Two-dimensional NO¹⁴⁺ at a bond length of 0.3, odd in x: finding a lower bound with a short, complete proof

An electron moves in the xz plane around two fixed nuclei on the z axis: A, of charge 8, at z = −0.15, and B, of charge 7, at z = 0.15. Its distances are a from A and b from B. E is the lowest level that is odd in x. In atomic units, without the constant Coulomb energy between A and B,
  H = −∇²/2 + V, with V = −8/a − 7/b.
A large variational calculation gives E ≈ −35.5867 (computed), and the continuum for this symmetry starts at 0. The task is to prove a lower bound without a basis set.

Use the elliptic coordinates λ = 10(a + b)/3 and μ = 10(a − b)/3, and let p = λ² − μ², so that λ ≥ 1, −1 ≤ μ ≤ 1 and V = 20μ/(3p) − 100λ/p. The lowest state is unique and has no nodes beyond those that its symmetry forces, so it is χ times a function of λ and μ, where χ = x. As ∇²χ = 0, ∇²(χf) = χΔf, where Δf = ∇²f + 2∇χ·∇f/χ. Then
  |∇λ|² = 400(λ² − 1)/(9p), |∇μ|² = 400(1 − μ²)/(9p), ∇λ·∇μ = 0, Δλ = 400λ/(3p), Δμ = −400μ/(3p).

The local energy of φ = χ exp(−S) is
  W = Hφ/φ = V + ΔS/2 − |∇S|²/2.
For any state ψ of this form, integration by parts gives ⟨ψ|H − W|ψ⟩ = ∫|∇ψ − ψ∇φ/φ|²/2 ≥ 0, so E ≥ inf W (Barta's inequality). Here S must be finite inside the region. It may have cusps, but no kink across a line, which would add a delta function to W. To be checked by hand, the proof must be short, so allow at most 15 terms in the numerator of W minus a constant, as one fraction in λ and μ. Limits are for ε → 0⁺. Proved bounds are rounded outwards.

A beam search adds simple terms to S one at a time, within that limit, with constants sized from the variational calculation. At each step it keeps up to three forms of S, judged by their gap to the computed E and the length of the numerator, and in all it tries about 50. The steps below retrace the winning form, and show in hindsight that all but the last fall short of the final bound. Each new term is compared with others that are picked afterwards, from those that do clearly worse, or from the best few of those that are too long for the search.

Start with S = αλ + βμ, for which
  W = −200α²(λ² − 1)/(9p) − 200β²(1 − μ²)/(9p) + 100(2α − 3)λ/(3p) + 20(1 − 10β)μ/(3p).
A search over simple configurations finds a few that bound inf W from above.
  At λ = 1, μ = 1 − ε (at B), εW tends to C₁ = 100α/3 − 100β/3 − 140/3, which must not be negative.
  At λ = 2, μ = −1 (on the axis, 0.15 from A), W is W₁ = −200α²/9 + 400α/9 + 200β/9 − 620/9.
So inf W ≤ W₁ + 2C₁/3 = −200α²/9 + 200α/3 − 100 = −50 − 50(2α − 3)²/9. Whatever the coefficients, that is at most −50.

Some candidates for a term γf, with all the coefficients optimized (computed):
  f | terms in the numerator | best γ | inf W
  λμ² | 11 | −0.25 | −40.3
  μ² | 7 | −0.21 | −36.4
  ln(3 − μ²) | 13 | 0.61 | −36.9
  ln(1 + λ) | 8 | no gain (meaning under about 1% of what is left to gain)
  μ/(2 + λ) | 17 | no gain
  μ²/λ | 13 | −0.37 | −39.7
  1/(3 − μ) | 17 | −6.6 | −37.7
  μ⁵ | 11 | no gain
The winning form has f = μ², for which Δf = 800(1 − 4μ²)/(9p), so that S = αλ + βμ + γμ² and
  W = 400γ(1 − μ²)/(9p) − 200α²(λ² − 1)/(9p) + 100(2α − 3)λ/(3p) + 20(1 − 10β)μ/(3p) − 400γμ²/(3p) − 200(1 − μ²)(β + 2γμ)²/(9p).
A search over simple configurations finds a few that bound inf W from above.
  At λ = 1.5, μ = 0 (in the midplane), W is W₁ = −1000α²/81 − 800β²/81 + 400α/9 + 1600γ/81 − 200/3.
  At λ = 2, μ = −0.5 (0.23 from A), W is W₂ = −160α²/9 − 40β²/9 + 80βγ/9 − 40γ²/9 + 320α/9 + 80β/9 − 488/9.
  At λ = 2, μ = 1 (on the axis, 0.15 from B), W is W₃ = −200α²/9 + 400α/9 − 200β/9 − 400γ/9 − 580/9.
So inf W ≤ W₁/4 + 3W₂/5 + 3W₃/20 = −1384α²/81 − 416β²/81 + 16βγ/3 − 8γ²/3 + 352α/9 + 2β − 140γ/81 − 883/15, which is concave. Whatever the coefficients, that is at most −36.19.

Some candidates for a term δf, with all the coefficients optimized (computed):
  f | terms in the numerator | best δ | inf W
  ln(3 − μ²) | 15 | −0.033 | −36.40
  λμ | 11 | no gain
  μ⁶ | 13 | 0.0015 | −36.40
  ln(λ² + μ²) | 25 | −0.042 | −36.08
  ln(λ) | 9 | −0.11 | −35.86
  ln(2 − μ) | 13 | 0.11 | −36.39
  ln(5 + λ − μ) | 21 | −0.74 | −36.22
Another candidate within the limit, ln(1 + λ), does better at this step. But the winning form has f = ln(λ), for which Δf = 400(1/λ² + 2)/(9p), so that S = αλ + βμ + γμ² + δ ln(λ) and
  W = −200δ(λ² − 1)/(9λ²p) + 400γ(1 − μ²)/(9p) + 200δ/(3p) + 100(2α − 3)λ/(3p) + 20(1 − 10β)μ/(3p) − 400γμ²/(3p) − 200(δ/λ + α)²(λ² − 1)/(9p) − 200(1 − μ²)(β + 2γμ)²/(9p).
A search over simple configurations finds a few that bound inf W from above.
  At λ = 1, μ = 1 − ε (at B), εW tends to C₁ = 100α/3 − 100β/3 − 200γ/3 + 100δ/3 − 140/3, which must not be negative.
  At λ = 2, μ = −0.5 (0.23 from A), W is W₁ = −160α²/9 − 160αδ/9 − 40β²/9 + 80βγ/9 − 40γ²/9 − 40δ²/9 + 320α/9 + 80β/9 + 40δ/3 − 488/9.
  At λ = 1, μ = 0.5 (between A and B, 0.075 from B), W is W₂ = −200β²/9 − 400βγ/9 − 200γ²/9 + 800α/9 − 400β/9 + 800δ/9 − 1160/9.
  At λ = 3, μ = 0 (in the midplane), W is W₃ = −1600α²/81 − 3200αδ/243 − 200β²/81 − 1600δ²/729 + 200α/9 + 400γ/81 + 3800δ/729 − 100/3.
  At λ = 2, μ = 0 (in the midplane), W is W₄ = −50α²/3 − 50αδ/3 − 50β²/9 − 25δ²/6 + 100α/3 + 100γ/9 + 25δ/2 − 50.
So inf W ≤ 13W₁/16 + W₂/16 + W₃/16 + W₄/16 + C₁/17 = −10835α²/648 − 31705αδ/1944 − 3565β²/648 + 40βγ/9 − 5γ² − 93515δ²/23328 + 8135α/204 + 380β/153 − 16075γ/5508 + 7716065δ/396576 − 73519/1224, which is concave. Whatever the coefficients, that is at most −35.783.

Some candidates for a term ηf, with all the coefficients optimized (computed):
  f | terms in the numerator | best η | inf W
  λ/(5 + λ) | 29 | −0.59 | −35.752
  μ⁵ | 14 | −0.0074 | −35.829
  1/(3 − μ) | 29 | −0.40 | −35.836
  1/λ | 11 | −0.072 | −35.736
The winning form has f = 1/λ, for which Δf = −400(2/λ³ + 1/λ)/(9p), so that S = αλ + βμ + γμ² + δ ln(λ) + η/λ.
The optimum has α ≈ 1.26, β ≈ 0.123, γ ≈ −0.209, δ ≈ −0.212 and η ≈ −0.0715. To leave room to round the coefficients, aim for E ≥ −35.75. No short proof of that is found, so settle for E ≥ −35.78.

Round the coefficients to fractions one at a time, optimizing the rest again. Repeat with larger denominators, and keep the shortest proof found. With S = 1.2575λ + 0.125μ − 0.21μ² − 0.21 ln(λ) − 0.07/λ,
  p(V + 35.78) = 1789λ²/50 − 100λ + 20μ/3 − 1789μ²/50
  pΔS/2 = 28/(9λ³) − 14/(3λ²) + 14/(9λ) − 28/3 + 503λ/6 − 28/3 − 25μ/3 + 112μ²/3
  p|∇S|²/2 = 200(7/(100λ²) − 21/(100λ) + 503/400)²(λ² − 1)/9 + 200(1 − μ²)(1/8 − 21μ/50)²/9
The variables separate, as p(W + 35.78) = F + G with
  F = 49/(450λ⁴) + 553/(225λ³) + 7/(60λ²) − 343/(36λ) + 10039/480 − 443λ/100 + 4607λ²/7200
  G = −697/72 + 2μ/3 − 727μ²/360 − 7μ³/3 + 98μ⁴/25
Numerically, F is lowest near λ = 1.26, at 10.132, and G near μ = 0.72, at −10.065. As p > 0, it is enough to prove F ≥ 10.1 and G ≥ −10.1.
Clearing the denominators of F,
  N = 7200λ⁴(F − 10.1) = 784 + 17696λ + 840λ² − 68600λ³ + 77865λ⁴ − 31896λ⁵ + 4607λ⁶
Put λ = 1 + w, with w ≥ 0. Then
  N = 1296 − 6802w + 12375w² + 16040w³ − 12510w⁴ − 4254w⁵ + 4607w⁶
Rounding each coefficient down gives N ≥ 100Q, where
  Q = 12 − 69w + 120w² + 160w³ − 130w⁴ − 43w⁵ + 46w⁶
    Its terms come closest to cancelling near w = 0.27, so try simple squares, including some that are small there, and choose among them by linear programming:
    = w²(4 + 55w)(8 − 5w)²/20 + 23(1 − 3w)²/2 + 28w⁴(3 − 2w)²/3 + 1/2 + 37w²/10 + w⁴ + w⁵/4 + 26w⁶/3
Clearing the denominators of G,
  M = 1800(10.1 + G) = 755 + 1200μ − 3635μ² − 4200μ³ + 7056μ⁴
Put μ = 1 − 2v, with 0 ≤ v ≤ 1. Then
  M = 1176 − 19108v + 104404v² − 192192v³ + 112896v⁴
    Its terms come closest to cancelling near v = 0.72, so try simple squares, including some that are small there, and choose among them by linear programming:
    = 47(5 − 42v + 49v²)² + 130v(2 − 3v)² + 1 + 112v + 26v² + 90v³ + 49v⁴
In the final forms, every term is a product of squares and of factors that are nonnegative in the allowed ranges, so W ≥ −35.78 everywhere, and E ≥ −35.78.